56 electrons in a two-dimensional parabolic dot

N = 56 electrons have H = Σ½(pᵢ² + rᵢ²) + ΣV(rᵢⱼ) on ℝ², in oscillator units, with V = 2/r for each of 1540 pair distances r. The ratio of the oscillator length to the effective Bohr radius is thus 2. E is the ground-state energy.

Bounds are rounded outwards (lower ones down, upper ones up), and the constants in the tangent and Onsager bounds in the safe direction. Gaps come from the printed numbers.

Filling shells gives 2 × 1 + 4 × 2 + 6 × 3 + 8 × 4 + 10 × 5 + 12 × 6 + 14 × 7 = 280 for V = 0, of which 279 is internal. Keeping fractions x of the internal kinetic energy and y of the trap leaves 279√(xy).

Tangent: convexity in r² gives 1/r ≥ 3/(2 × 5.1) − r²/(2 × 5.1³). Over 1540 pairs that uses 56 × 2/5.1³ ≤ 0.84433 of the trap, so E ≥ 1 + 279√0.15567 + 4620/5.1, at least 1016.96.

Pairs: give them 0.15 of the kinetic energy and 0.87 of the trap, as 0.3p²/56 + 0.87r²/112 + 2/r each. Its levels are certified to be at least 0.6053 if even and 0.6055 if odd, and the Young diagram [2²⁸] allows the most even pairs, (1540 − 728)/2 = 406. So E ≥ 1 + 279√(0.85 × 0.13) + 406 × 0.6053 + 1134 × 0.6055 ≥ 1026.13. Giving them everything, as Hall and Post do, yields 1008.62.

Onsager: centre a countercharge 56 on the centre of mass, ρ = 0, with surface density ∝ √(6.65² − ρ²). In the plane its potential is at least 42π(1 − ρ²/88.445)/6.65, and its self-energy is 940.8π/6.65. Spreading each electron on a sphere of radius 6.65/√168 costs at most √168/6.65. As field energy is positive, ΣV + 0.89736 × ½Σρᵢ² ≥ 2 × (666.679 − 109.150) up to rounding, so E ≥ 1 + 279√0.10264 + 1115.058, at least 1205.44.

From above, take the closed-shell determinant at internal frequency Ω. By relative quanta q, with 1/r in units of √(πΩ/2):
q | pairs | ⟨1/r⟩ | product
0 | 69643/1024 | 1 | 68.011
1 | 72933/256 | 1/2 | 142.447
2 | 54915/512 | 1/2 | 53.628
3 | 81417/256 | 3/8 | 119.263
4 | 101045/1024 | 3/8 | 37.004
5 | 32949/128 | 5/16 | 80.442
6 | 18277/256 | 5/16 | 22.311
7 | 21357/128 | 35/128 | 45.623
8 | 42021/1024 | 35/128 | 11.221
9 | 21105/256 | 63/256 | 20.288
10 | 8547/512 | 63/256 | 4.108
11 | 6237/256 | 231/1024 | 5.496
12 | 3003/1024 | 231/1024 | 0.662
The sum is 610.504, so the energy is 1 + 139.5(Ω + 1/Ω) + 1530.307√Ω, and Ω = 0.3 gives E ≤ 1346.04.

Relative to the shift 1346.04 − 280, the gaps are 31% for the tangent, 30% for pairs and 13% for Onsager, so 1205.44 ≤ E ≤ 1346.04.

For other N:
N | free | tangent point | tangent bound | radius | Onsager | Ω | upper
28 | 100 | 4.1 | 320.45 | 5.4 | 356.30 | 0.34 | 417.21
55 | 273 | 5.05 | 987.06 | 6.65 | 1168.38 | 0.3 | 1306.05
57 | 288 | 5.1 | 1047.43 | 6.7 | 1243.43 | 0.3 | 1387.13
112 | 792 | 6.35 | 3217.53 | 8.3 | 3998.89 | 0.27 | 4321.63